Lower bounds from smaller clusters, for charges (−1, −2, −2, +3, +2) of masses (10, 10, 2, 1.5, 1)

Five point charges move in continuous three-dimensional space, with H = Σ pᵢ²/2mᵢ + Σᵢ<ⱼ qᵢqⱼ/rᵢⱼ and ħ = 1. Particles 1 to 5 have charges −1, −2, −2, +3, +2 and masses 10, 10, 2, 1.5, 1. E is the bottom of the spectrum, at zero total momentum. Labels such as 14 name groups of particles. Bound E by splitting H.

Bounds are rounded outwards (lower ones down, upper ones up), with each ν in the sums over pairs rounded down. Gaps, and percentages of them, come from the printed numbers.

If H is split into pieces, E is at least the sum of their ground energies. An attraction −g/r with kinetic energy νk²/2, where the momentum k is conjugate to the separation, has the ground energy −g²/(2ν). An isolated pair has ν = 1/mᵢ + 1/mⱼ:
attracting pairs | g | ν | energy alone
14 | 3 | 23/30 | −5.870
15 | 2 | 1.1 | −20/11
24 | 6 | 23/30 | −23.48
25 | 4 | 1.1 | −80/11
34 | 6 | 7/6 | −108/7
35 | 4 | 1.5 | −16/3

Drop the repulsions (12, 13, 23, 45) and divide each particle's kinetic energy equally among its attractions. Rounded down, the pairs get ν₁₄ = ν₂₄ = 0.2722; ν₁₅ = ν₂₅ = 0.3833; ν₃₄ = 0.4722; ν₃₅ = 7/12, so E ≥ −½[9/0.2722 + 4/0.3833 + 36/0.2722 + 16/0.3833 + 36/0.4722 + 16/(7/12)] ≥ −160.59. Better, particle 1 gives all to 14; 2 gives all to 24; 3 gives all to 34; 4 gives 0.26 to 14, 0.67 to 24 and 0.07 to 34; 5 gives 0.2 to 15, 0.4 to 25 and 0.4 to 35. Then ν₁₄ = 0.2733; ν₁₅ = 0.2; ν₂₄ = ν₃₄ = 0.5466; ν₂₅ = ν₃₅ = 0.4, and E ≥ −½[9/0.2733 + 4/0.2 + 2 × 36/0.5466 + 2 × 16/0.4] ≥ −132.33.

At zero total momentum p₁ can be eliminated, and any combination Σcₙpₙ with cⱼ − cᵢ = 1 (and c₁ = 0) is conjugate to the separation of i and j. A semidefinite program picks
k₁₄ = 0.533p₂ + 0.564p₃ + p₄ + 0.428p₅, ν₁₄ = 0.361
k₁₅ = 0.266p₂ + 0.309p₃ + 0.233p₄ + p₅, ν₁₅ = 0.326
k₂₄ = −0.311p₂ + 0.097p₃ + 0.689p₄ − 0.09p₅, ν₂₄ = 0.595
k₂₅ = −0.159p₂ + 0.044p₃ − 0.066p₄ + 0.841p₅, ν₂₅ = 0.61
k₃₄ = 0.028p₂ − 0.65p₃ + 0.35p₄ − 0.113p₅, ν₃₄ = 0.807
k₃₅ = −0.005p₂ − 0.389p₃ − 0.066p₄ + 0.611p₅, ν₃₅ = 0.694
To three decimals, Σνk² is 0.199p₂² + 0.599p₃² + 0.766p₄² + 1.098p₅² + 0.2p₂·p₃ + 0.199p₂·p₄ + 0.199p₂·p₅ + 0.199p₃·p₄ + 0.199p₃·p₅ + 0.2p₄·p₅, and twice the kinetic energy is 0.2p₂² + 0.6p₃² + 0.767p₄² + 1.1p₅² + 0.2p₂·p₃ + 0.2p₂·p₄ + 0.2p₂·p₅ + 0.2p₃·p₄ + 0.2p₃·p₅ + 0.2p₄·p₅. Unrounded, the latter minus the former is positive semidefinite. So E ≥ −½[9/0.361 + 4/0.326 + 36/0.595 + 16/0.61 + 36/0.807 + 16/0.694] ≥ −95.80.

A triple can also keep part of a repulsion. Each takes a positive part of the kinetic form, which fixes its three ν (rounded here, with their shares of the isolated values; the rest of each is spent in triples that lack that pair). Its energy is at least inf (hφ)/φ for its Hamiltonian h and any φ > 0 (Barta). Here log φ is a polynomial of 255 terms in compactified distances, and Bernstein expansions verify the infimum. With optimized shares:
145: potential −0.54/r₁₄ − 0.7/r₁₅ + 0.72/r₄₅, with ν₁₄ = 0.09395 (12%), ν₁₅ = 0.15293 (14%), ν₄₅ = 0.01603 (0.96%). Its pair 15 alone would have −1.602, and the triple is above −1.614.
245: potential −1.92/r₂₄ − 3.36/r₂₅ + 2.76/r₄₅, with ν₂₄ = 0.2148 (28%), ν₂₅ = 0.6088 (55%), ν₄₅ = 0.4213 (25%). Its pair 25 alone would have −9.272, and the triple is above −9.338.
345: potential −1.92/r₃₄ − 2.32/r₃₅ + 2.52/r₄₅, with ν₃₄ = 0.3861 (33%), ν₃₅ = 0.5560 (37%), ν₄₅ = 0.0324 (1.9%). Its pair 35 alone would have −4.840, and the triple is above −4.873.
124: potential −1.86/r₁₄ − 1.44/r₂₄ + 1.92/r₁₂, with ν₁₄ = 0.3018 (39%), ν₂₄ = 0.1899 (25%), ν₁₂ = 0.0212 (11%). Its pair 14 alone would have −5.732, and the triple is above −5.772.
134: potential −0.6/r₁₄ − 0.66/r₃₄ + 0.74/r₁₃, with ν₁₄ = 0.09671 (13%), ν₃₄ = 0.11702 (10%), ν₁₃ = 0.00943 (1.6%). Its pair 34 alone would have −1.861, and the triple is above −1.882.
234: potential −2.64/r₂₄ − 3.42/r₃₄ + 3.6/r₂₃, with ν₂₄ = 0.3331 (43%), ν₃₄ = 0.5533 (47%), ν₂₃ = 0.0567 (9.5%). Its pair 34 alone would have −10.57, and the triple is above −10.650.
125: potential −0.12/r₁₅ − 0.12/r₂₅ + 0.08/r₁₂, with ν₁₅ = 0.04331 (3.9%), ν₂₅ = 0.03629 (3.3%), ν₁₂ = 0.00031 (0.16%). Its pair 25 alone would have −0.198, and the triple is above −0.299.
135: potential −1.18/r₁₅ − 1.2/r₃₅ + 1.26/r₁₃, with ν₁₅ = 0.3243 (29%), ν₃₅ = 0.3511 (23%), ν₁₃ = 0.0051 (0.85%). Its pair 15 alone would have −2.147, and the triple is above −2.358.
235: potential −0.52/r₂₅ − 0.48/r₃₅ + 0.4/r₂₃, with ν₂₅ = 0.1458 (13%), ν₃₅ = 0.1625 (11%), ν₂₃ = 0.0023 (0.38%). Its pair 25 alone would have −0.9273, and the triple is above −1.146.
So E ≥ −1.614 − 9.338 − 4.873 − 5.772 − 1.882 − 10.650 − 0.299 − 2.358 − 1.146 ≥ −37.94.

From above, 300 correlated Gaussians give E ≤ −31.22, in ball arithmetic. Relative to that energy:
pieces | E ≥ | gap | seconds
pairs, equal shares | −160.59 | 414% | –
pairs, tuned shares | −132.33 | 324% | –
pairs, mixed momenta | −95.80 | 207% | 0.05
triples | −37.94 | 22% | 220
Thus −37.94 ≤ E ≤ −31.22, from the row for triples. Triples close 90% of the gap that pairs leave.

The rest is uncertified. The triples' own trial energies add up to −37.66, so up to about 4.2% of their gap comes from bounding them, and the rest from the splitting. With the repulsions dropped, the best triples would give about −92.3. In the Gaussian state the repulsion is 5.24 (12), 3.34 (13), 9.40 (23) and 10.4 (45), or 44% of the pairs' gap of 64.58. Each triple's mean in that state exceeds its bound. The last column is the loss, relative to |E|, of the best splitting without that triple and its copies.
triple | mean | excess, over all copies | loss without it
145 | −0.899 | 0.715 | 1.2%
245 | −8.337 | 1.001 | 20%
345 | −3.677 | 1.196 | 13%
124 | −4.979 | 0.793 | 20%
134 | −1.151 | 0.731 | 2.1%
234 | −9.806 | 0.844 | 37%
125 | −0.114 | 0.185 | under 0.5%
135 | −1.613 | 0.745 | 4.9%
235 | −0.653 | 0.493 | 0.61%

The relaxations' optimal ⟨1/r⟩, beside the Gaussian state's:
pairs | coupling | pairs' optimum | triples' optimum | Gaussians
12 | +2 | dropped | 2.2 | 2.62
13 | +2 | dropped | 1.5 | 1.67
14 | −3 | 8.31 | 4.0 | 2.79
15 | −2 | 6.13 | 2.9 | 1.83
23 | +4 | dropped | 1.8 | 2.35
24 | −6 | 10.1 | 5.7 | 7.46
25 | −4 | 6.56 | 3.4 | 1.93
34 | −6 | 7.43 | 3.7 | 2.75
35 | −4 | 5.76 | 2.6 | 2.46
45 | +6 | dropped | 1.4 | 1.73